The dipole polarizability of a two-scale Coulomb well, in two dimensions

One particle moves in the 2D continuum with H = −½∇² + V and V = −1/(6r) + [4/9 − 1/(3r)]/[1 + (1/3) exp(2r/3)]. The positive function ψ = exp(−r) + (1/3) exp(−r/3) solves Hψ = Eψ with E = −1/18, and so is the ground state. For W = r cos φ, bound α = 2⟨Wψ|(H − E)⁻¹|Wψ⟩/⟨ψ|ψ⟩ from both sides, using only averages in ψ. Bounds are rounded outwards. Widths are taken from the printed bounds; other table entries, intermediate steps and diagnostics use unrounded values.

As an exception, percentages come from the printed numbers.

The density ψ² has ⟨r⟩ = 25/14, ⟨r²⟩ = 321/56, ⟨r³⟩ = 1587/56 and ⟨r⁴⟩ = 43005/224. With u = rψ′/ψ, ⟨u²⟩ = 75/56, ⟨u²r⟩ = 39/8 and ⟨u²r²⟩ = 6015/224, and by parts ⟨2urᵏ⟩ = −(k + 2)⟨rᵏ⟩. The angular factor Y = cos φ has mean square 1/2, and −r²∇²Y = Y.

For a trial response Fψ, the energy above E is ½⟨|∇F|²⟩, so Hylleraas's principle reads α ≥ ⟨4FW − |∇F|²⟩. With F = f(r)Y this is (1/2)⟨4fr − f′² − f²/r²⟩. The best multiple of r gives Kirkwood's α ≥ (1/2)×(321/28)²/2 = 103041/3136 ≈ 32.85. Adding r² gives the matrix [2, 75/14; 75/14, 1605/56] and source v = (321/28, 1587/28), so f = 237r/272 + 617r²/340 and α ≥ (1/2)×(4297101/38080) = 4297101/76160 ≈ 56.422.

From above, take any flow J that carries the induced charge, −∇·(ψ²J) = 2ψ²W. Then ⟨4FW − |∇F|²⟩ = ⟨|J|² − |J − ∇F|²⟩, so α ≤ ⟨|J|²⟩ (Thomson's principle), with no need for a gap. For J = aY r̂ + br∇Y, any a(r) fixes b = 2r² + ra′ + (1 + 2u)a, and α ≤ (1/2)⟨a² + b²⟩. A purely angular flow gives α ≤ 2⟨r⁴⟩ = 43005/112 ≈ 384.0. For a = c, the bound is (1/2)[43005/56 − 2×(963/28)c + Bc²], with B = 4×(75/56) − 2 = 47/14. At c = 963/94 it is α ≤ 546933/2632 ≈ 207.9. Two terms have B = [47/14, 123/14; 123/14, 621/14] and the source 3v, so a = 345/781 + 5851r/1562 and α ≤ 316614/5467 ≈ 57.914.

With n terms on each side (powers 1, 2, 3, 4, … in f, and one lower in a):
n | ms | α ≥ | α ≤ | width/α
1 | 1 | 32 | 208 | 311%
2 | 2 | 56.4 | 58.0 | 2.8%
3 | 5 | 56.4 | 57.6 | 2.1%
4 | 11 | 56.54 | 57.47 | 1.6%
6 | 21 | 56.61 | 56.79 | 0.32%
8 | 32 | 56.618 | 56.645 | 0.048%
12 | 70 | 56.6208 | 56.6285 | 0.014%

Before rounding, the width is exactly ⟨|J − ∇F|²⟩. The flow accounts for 86% of it at n = 1 and 86% at n = 2. Kirkwood's value, 103041/3136, is 42% too low. Read backwards with the last row, Unsöld's α ≤ 2⟨W²⟩/Δ limits the gap Δ from E to this channel's spectrum to at most 0.1013, which says less than the continuum's threshold, 1/18 above E.